Error bounds on the C2–C3 spin correlation in chlorobenzene

Chlorobenzene, C₆H₅Cl, is the planar ring C(Cl)–CH–CH–CH–CH–CH, numbered 1 to 6 in that order, with Cl7 on C1. The ring atoms lie on a circle in the yz plane, with z pointing from its centre to C1 and numbers increasing from +z towards +y, and outside bonds are radial. Its bonds, and their symmetric copies, are C1–C2 = 1.40, C2–C3 = 1.40, C3–C4 = 1.40, C1–Cl7 = 1.75 and C–H = 1.09 Å. Ĥ is the Coulomb Hamiltonian of 8 π electrons (50 more are frozen) in 7 orbitals: π₁² π₂² π₃² π₄² of Hartree–Fock (RHF) in cc-pVDZ, and the 3 virtual π combinations closest to the STO-3G space. Its rounded integrals define a finite-basis problem, not the continuum one. Energies are in mEh, with totals counted from E(RHF) = −689.641 Eh. The Fock levels are π₁ −540 (26% each on C1 and Cl7), π₂ −467 (58% on Cl7), π₃ −349, π₄ −335 (29% on C4), π₅ 219, π₆ 224 and π₇ 445. Percentages are uncertified weights of orbitals on atoms and, below, of vectors in excitations i → a of the RHF determinant (only the largest are listed).

ψ is the lowest of 260 ¹A₁ states (in C₂v), and A is the C2–C3 spin correlation, the scalar product of the π spins on the two atoms, averaged over its C₂v images. Operators are projected on these states. Atomic orbitals are the valence STO-3G functions, projected on the active orbitals and Löwdin-orthogonalized. Enclose ⟨A⟩ in ψ from the means E, a and standard deviations σ, Δ of Ĥ, A in trial states φ: the normalized Møller–Plesset wavefunctions through a given order. A sharp floor under the second level may be used. Bounds are rounded outwards. Widths are taken from the printed bounds; other table entries, intermediate steps and diagnostics use unrounded values.

As an exception, ratios quoted in the text come from the printed numbers. Bounds on sin θ and the margin after ± are rounded up, and the worst-case cos θ down.

On the ¹A₁ states, verified factorizations give A₋ = −0.75 ≤ A ≤ A₊ = 0.25. The determinant's Δ² = 0.230² is 18% π₁ π₃ → π₆ π₇, 17% π₃² → π₆² and 12% π₄ → π₇, and its σ² = 227² is 18% π₃ π₄ → π₅ π₆, 13% π₃² → π₆² and 9.6% π₄² → π₅². The second ¹A₁ level (18% π₂ → π₅), rounded down, is β = 306. A verified Cholesky factorization of Ĥ − β plus a rank-one term proves that only ψ lies below it (this step needs the whole matrix, and is not timed below).

Write ψ = φ cos θ + χ sin θ, with χ ⊥ φ. Any admixture of levels above β adds to the spread of φ's energy, so (Temple, Eckart) tan θ ≤ σ/(β − E), which for order 1 is 99.58/(306 + 52.0): at worst, sin θ = 0.2680 and cos θ = 0.9634. If B ⪰ 0 has mean b in φ, Cauchy–Schwarz gives ⟨B⟩ ≥ ⟨ψ|B|φ⟩²/b ≥ (b cos θ − Δ sin θ)²/b for a positive bracket (Weinhold). Here a = −0.203 and Δ = 0.2441. For B = A + 0.75 the bracket is 0.547×0.9634 − 0.2441×0.2680 = 0.462, so ⟨A⟩ ≥ −0.75 + 0.462²/0.547 > −0.37. For B = 0.25 − A the bracket is 0.453×0.9634 − 0.2441×0.2680 = 0.371, so ⟨A⟩ ≤ 0.25 − 0.371²/0.453 ≈ −0.05. Without Δ, the bound a ± (A₊ − A₋) sin θ = −0.203 ± 0.268 is 1.7 times as wide.

The same steps for each trial state, with the milliseconds taken to find it, give:
φ | dimension | ms | E | σ | a | Δ | sin θ ≤ | lower | upper
RHF | 1 | <0.1 | 0.0 | 227 | −0.168 | 0.230 | 0.596 | −0.57 | 0.16
order 1 | 51 | 0.3 | −52.0 | 99.6 | −0.203 | 0.244 | 0.268 | −0.37 | −0.05
order 2 | 222 | 0.4 | −62.5 | 56.0 | −0.222 | 0.250 | 0.151 | −0.31 | −0.13
order 3 | 260 | 0.5 | −65.7 | 32.4 | −0.232 | 0.254 | 0.0870 | −0.280 | −0.185
order 4 | 260 | 0.5 | −66.8 | 18.4 | −0.238 | 0.255 | 0.0494 | −0.265 | −0.212
order 6 | 260 | 0.7 | −67.2 | 5.42 | −0.243 | 0.257 | 0.0146 | −0.251 | −0.235
order 8 | 260 | 0.8 | −67.2 | 1.37 | −0.2444 | 0.258 | 0.00366 | −0.2463 | −0.2425

The RHF value, −0.16761, is first excluded by order 3, and order 8 proves that correlation in this space lowers ⟨A⟩ by 0.0748 to 0.0787. ⟨A⟩ is negative, as order 1 is the first to prove. The width at order 8 is 4.9% of 0.0770, the distance from RHF's −0.1676 to the uncertified true −0.2446.

Diagonalization (uncertified) gives E₀ = −67.23 and ⟨A⟩ = −0.24464, and locates the slack. For some of the trial states, the table compares the bound on sin θ that an exact E₀ would allow with the true value, and then shows what the error χ is made of and how much it changes ⟨A⟩:
φ | E − E₀ | Eckart's √((E − E₀)/(β − E₀)) | true sin θ | χ | unsigned cosine of χ and (A − a)φ | linear term, sin 2θ ⟨χ, Aφ⟩ | ⟨A⟩ − a
order 1 | 15 | 0.21 | 0.16 | 86% doubles | 0.50 | −0.038 | −0.041
order 2 | 4.7 | 0.12 | 0.089 | 79% doubles | 0.50 | −0.022 | −0.023
order 3 | 1.5 | 0.064 | 0.049 | 73% doubles | 0.49 | −0.012 | −0.012
order 4 | 0.44 | 0.035 | 0.026 | 67% doubles | 0.48 | −0.0064 | −0.0065
order 6 | 0.031 | 0.0091 | 0.0064 | 53% doubles | 0.47 | −0.0015 | −0.0015

At order 2, the bound on sin θ is 1.7 times the truth: it allows for an error only 373 above E₀, while the root-mean-square excitation is 632.

With order 8's sin θ ≤ 0.00366, the same quantity at some other places (* averaged over equivalent places) is bounded too:
place | range | RHF | a | Δ | lower | upper
C1–C2* | [−0.5, 0.25] | −0.1603 | −0.2353 | 0.236 | −0.2371 | −0.2335
C3–C4* | [−0.5, 0.25] | −0.166 | −0.2421 | 0.235 | −0.2439 | −0.2403
C1–Cl7 | [−0.75, 0.25] | −0.0137 | −0.0114 | 0.0923 | −0.0122 | −0.0107
C1–C3* | [−0.5, 0.25] | −6×10⁻⁶ | 0.0479 | 0.166 | 0.0466 | 0.0491
C1–C4 | [−0.75, 0.25] | −0.0398 | −0.0861 | 0.334 | −0.0886 | −0.0836
C2–C4* | [−0.5, 0.25] | 0 | 0.0495 | 0.165 | 0.0482 | 0.0508
C2–C5* | [−0.75, 0.25] | −0.0412 | −0.0880 | 0.239 | −0.0898 | −0.0862

This proves the order {C2–C3, C3–C4} < C1–C2 < {C2–C5, C1–C4} < C1–Cl7 < {C1–C3, C2–C4}.